The Ising ferromagnet in a field on a three-dimensional net with coordination 4, from its Lee–Yang zeros

The infinite net has sites A, B, C and D in each cell (r₁,r₂,r₃). The bonds are A–B, A–B(0,−1,0), A–C, A–C(0,0,−1), B–D, B–D(0,0,−1), C–D(1,−1,0), C–D(1,0,−1) and their translates, where a bare letter means cell 0. Relative to all spins up, each bond of unlike spins has weight u = e^(−2βJ) = 2/3, and each down spin z = e^(−2βh) = 1/3. Bound p = lim (ln Z)/N per site.

Bounds are rounded outwards (lower ones down, upper ones up), and the table's gaps come from the printed numbers.

By Lee and Yang all zeros lie at z = e^(iθ), so p is the mean of g(x) = ½ ln(4/9 + (1/3)x) over x = 2 − 2cos θ in [0, 4], and g's derivatives alternate in sign. The cluster expansion p = Σ bₖzᵏ gives cₖ = ⟨cos kθ⟩ = −k bₖ, and then ⟨x⟩ = 2 − 2c₁, ⟨x²⟩ = 6 − 8c₁ + 2c₂, and so on.

A cell has four sites of coordination 4, eight bonds, no triangles and no four-rings. Expanding the density of down spins on Weitz's tree of self-avoiding walks gives:
b₁ = u⁴, so c₁ = −16/81
b₂ = 2u⁶ − (5/2)u⁸, so c₂ ≈ −0.1561
b₃ = 6u⁸ − 16u¹⁰ + (31/3)u¹², so c₃ ≈ −0.1089
b₄ = 22u¹⁰ − 91u¹² + 122u¹⁴ − (213/4)u¹⁶, so c₄ ≈ −0.06794
b₅ = 91u¹² − 512u¹⁴ + 1054u¹⁶ − 944u¹⁸ + (1556/5)u²⁰, so c₅ ≈ −0.03504
b₆ = (3/2)u¹² + 399u¹⁴ − (5769/2)u¹⁶ + (24230/3)u¹⁸ − (22131/2)u²⁰ + 7445u²² − (5917/3)u²⁴, so c₆ ≈ −0.01229
The next cₖ are about 0.00548, 0.0170, 0.0229, 0.0236, 0.0207.

For k = 0, 1, …, the moments mₖ = ⟨xᵏ⟩ begin 1, 194/81, 47686/6561, then about 24.2708, 84.9893, 306.015. The means of (4 − x)xᵏ begin 130/81, 15170/6561, 2551780/531441, then about 12.0938, 33.9427. These means, and the rules and series below, use the unrounded cₖ.

A Gauss, Radau or Lobatto rule replaces the spectrum by a few weighted nodes with the same moments up to order K, fixing none, one or both ends of x's range as nodes. The others are the roots of a polynomial that is orthogonal under the weight which vanishes at those ends. The rule integrates a Hermite interpolant of g, whose remainder has one sign, so rules with a node at 0 give lower bounds and the others upper bounds.
K = 1: Lobatto gives (65/162) g(0) + (97/162) g(4) ≈ −0.163 + 0.172, so p ≥ 0.009.
   Gauss gives g(194/81), so p ≤ 0.109.
K = 2: Radau gives 0.2108 g(0) + 0.7892 g(3.035) ≈ −0.0855 + 0.1483, so p ≥ 0.062.
   Radau gives (338/539) g(1.4406) + (201/539) g(4) ≈ −0.0246 + 0.1073, so p ≤ 0.083.
K = 3: Lobatto gives 0.1229 g(0) + 0.57889 g(2.0767) + 0.2982 g(4) ≈ −0.04983 + 0.03708 + 0.08579, so p ≥ 0.0730.
   Gauss, from the roots of 439587x² − 1969596x + 1522342, gives 0.43795 g(0.99299) + 0.562047 g(3.48757) ≈ −0.05569 + 0.13330, so p ≤ 0.0777.
K = 4: Radau, from the roots of x² − 5.1185x + 5.3990, gives 0.07557 g(0) + 0.44860 g(1.4865) + 0.47583 g(3.6320) ≈ −0.03064 − 0.01389 + 0.11988, so p ≥ 0.0753.
   Radau, from the roots of x² − 3.5198x + 2.0790, gives 0.3251 g(0.7508) + 0.4456 g(2.769) + 0.2293 g(4) ≈ −0.0592 + 0.0697 + 0.0660, so p ≤ 0.0765.

Gaps are relative to the last row's midpoint, p ≈ 0.0761, and K = 9 is skipped.
K | p ≥ | p ≤ | gap/p
5 | 0.07590 | 0.07620 | 0.39%
6 | 0.076047 | 0.076124 | 0.10%
7 | 0.076085 | 0.076106 | 0.028%
8 | 0.0760950 | 0.0761007 | 0.0075%
10 | 0.07609859 | 0.07609903 | 0.00058%
11 | 0.07609880 | 0.07609893 | 0.00017%
These rules and 11 exact moments took 2 s. The cluster expansion begins with about 0.065844 + 0.0086708 + 0.0013440 + 0.00020969 ≈ 0.07607. Over a range of z, K = 8 gives:
z | p ≥ | p ≤
1/10 | 0.020571 | 0.020572
1/4 | 0.054900 | 0.054901
1/3 | 0.076095 | 0.076101
1/2 | 0.12397 | 0.12415
3/4 | 0.2108 | 0.2146
9/10 | 0.266 | 0.281

The magnetization is M = ⟨(8/9)/(4/9 + (1/3)x)⟩. That function's derivatives have the opposite signs, so the K = 11 rules swap sides and give 0.8235786 ≤ M ≤ 0.8235814. Using only |cₖ| ≤ 1 beyond order 11 would leave a gap of 4.5×10⁻⁷ in p, 3.5 times the one in the row K = 11.